Supersymmetric fermions on a graph of seven sites and twelve bonds

Spinless fermions may not occupy both ends of a bond, and the bonds are 1–2, 1–3, 2–3, 2–4, 2–5, 3–5, 3–6, 3–7, 4–5, 4–7, 5–7, 6–7. Pᵢ projects on the states with all neighbours of i empty, and H = Σᵢ λᵢ²Pᵢ + Σ λᵢλⱼ(Pᵢc†ᵢcⱼPⱼ + h.c.), the second sum over bonds. Find the lowest eigenvalue E₀, and the particle numbers N at which it occurs, for
  (a) λ = (1, 1, 1, 1, 1, 1, 1)
  (b) λ = (1, 1, 1, 2, 3, 1, 1)
  (c) λ = (1, 1, 3, 3, 2, 2, 3)
  (d) λ = (1, 1, 2, 1, 2, 1, 1)

(a) Q = Σ λᵢcᵢPᵢ has Q² = 0 and QQ† + Q†Q = H. So H ≥ 0, and Q pairs every state of positive energy with one of the other parity. Counting configurations by N gives Witten's index 1 − 7 + 9 − 2 = 1, so E₀ = 0. With kets listing the occupied sites, created in ascending order, Q|i⟩ = λᵢ|∅⟩ and
  Q|14⟩ = −|1⟩ + |4⟩; Q|15⟩ = −|1⟩ + |5⟩; Q|16⟩ = −|1⟩ + |6⟩; Q|17⟩ = −|1⟩ + |7⟩; Q|26⟩ = −|2⟩ + |6⟩; Q|27⟩ = −|2⟩ + |7⟩; Q|34⟩ = −|3⟩ + |4⟩; Q|46⟩ = −|4⟩ + |6⟩; Q|56⟩ = −|5⟩ + |6⟩
  Q|146⟩ = |14⟩ − |16⟩ + |46⟩; Q|156⟩ = |15⟩ − |16⟩ + |56⟩
On N = 1 to 3, Q has the ranks 1, 6, 2, whatever the λ, as rescaling each ket by the product of its λᵢ shows. A sector has as many zero-energy states as configurations, minus the ranks of Q into it and out of it. At N = 2 the number of zero-energy states is 9 − 6 − 2 = 1, namely |14⟩ + |15⟩ + 2|16⟩ − 4|17⟩ − 4|26⟩ + 4|27⟩ + |46⟩ + |56⟩. On that state Q gives the coefficients −1 − 1 − 2 + 4 on |1⟩, 4 − 4 on |2⟩, 1 − 1 on |4⟩, 1 − 1 on |5⟩, 2 − 4 + 1 + 1 on |6⟩, −4 + 4 on |7⟩, and Q† gives 1 − 2 + 1 on |146⟩, 1 − 2 + 1 on |156⟩. All these sums vanish. So E₀ = 0, and it occurs only at N = 2.

(b) Now
  Q|14⟩ = −2|1⟩ + |4⟩; Q|15⟩ = −3|1⟩ + |5⟩; Q|16⟩ = −|1⟩ + |6⟩; Q|17⟩ = −|1⟩ + |7⟩; Q|26⟩ = −|2⟩ + |6⟩; Q|27⟩ = −|2⟩ + |7⟩; Q|34⟩ = −2|3⟩ + |4⟩; Q|46⟩ = −|4⟩ + 2|6⟩; Q|56⟩ = −|5⟩ + 3|6⟩
  Q|146⟩ = |14⟩ − 2|16⟩ + |46⟩; Q|156⟩ = |15⟩ − 3|16⟩ + |56⟩
On N = 1 to 3, Q has the ranks 1, 6, 2. At N = 2 the number of zero-energy states is 9 − 6 − 2 = 1, namely 2|14⟩ + 3|15⟩ + 2|16⟩ − 15|17⟩ − 15|26⟩ + 15|27⟩ + 2|46⟩ + 3|56⟩. On that state Q gives the coefficients −4 − 9 − 2 + 15 on |1⟩, 15 − 15 on |2⟩, 2 − 2 on |4⟩, 3 − 3 on |5⟩, 2 − 15 + 4 + 9 on |6⟩, −15 + 15 on |7⟩, and Q† gives 2 − 4 + 2 on |146⟩, 3 − 6 + 3 on |156⟩. All these sums vanish. So E₀ = 0, and it occurs only at N = 2.

(c) Now
  Q|14⟩ = −3|1⟩ + |4⟩; Q|15⟩ = −2|1⟩ + |5⟩; Q|16⟩ = −2|1⟩ + |6⟩; Q|17⟩ = −3|1⟩ + |7⟩; Q|26⟩ = −2|2⟩ + |6⟩; Q|27⟩ = −3|2⟩ + |7⟩; Q|34⟩ = −3|3⟩ + 3|4⟩; Q|46⟩ = −2|4⟩ + 3|6⟩; Q|56⟩ = −2|5⟩ + 2|6⟩
  Q|146⟩ = 2|14⟩ − 3|16⟩ + |46⟩; Q|156⟩ = 2|15⟩ − 2|16⟩ + |56⟩
On N = 1 to 3, Q has the ranks 1, 6, 2. At N = 2 the number of zero-energy states is 9 − 6 − 2 = 1, namely 6|14⟩ + 4|15⟩ + 5|16⟩ − 12|17⟩ − 18|26⟩ + 12|27⟩ + 3|46⟩ + 2|56⟩. On that state Q gives the coefficients −18 − 8 − 10 + 36 on |1⟩, 36 − 36 on |2⟩, 6 − 6 on |4⟩, 4 − 4 on |5⟩, 5 − 18 + 9 + 4 on |6⟩, −12 + 12 on |7⟩, and Q† gives 12 − 15 + 3 on |146⟩, 8 − 10 + 2 on |156⟩. All these sums vanish. So E₀ = 0, and it occurs only at N = 2.

(d) Now
  Q|14⟩ = −|1⟩ + |4⟩; Q|15⟩ = −2|1⟩ + |5⟩; Q|16⟩ = −|1⟩ + |6⟩; Q|17⟩ = −|1⟩ + |7⟩; Q|26⟩ = −|2⟩ + |6⟩; Q|27⟩ = −|2⟩ + |7⟩; Q|34⟩ = −|3⟩ + 2|4⟩; Q|46⟩ = −|4⟩ + |6⟩; Q|56⟩ = −|5⟩ + 2|6⟩
  Q|146⟩ = |14⟩ − |16⟩ + |46⟩; Q|156⟩ = |15⟩ − 2|16⟩ + |56⟩
On N = 1 to 3, Q has the ranks 1, 6, 2. At N = 2 the number of zero-energy states is 9 − 6 − 2 = 1, namely |14⟩ + 2|15⟩ + 2|16⟩ − 7|17⟩ − 7|26⟩ + 7|27⟩ + |46⟩ + 2|56⟩. On that state Q gives the coefficients −1 − 4 − 2 + 7 on |1⟩, 7 − 7 on |2⟩, 1 − 1 on |4⟩, 2 − 2 on |5⟩, 2 − 7 + 1 + 4 on |6⟩, −7 + 7 on |7⟩, and Q† gives 1 − 2 + 1 on |146⟩, 2 − 4 + 2 on |156⟩. All these sums vanish. So E₀ = 0, and it occurs only at N = 2.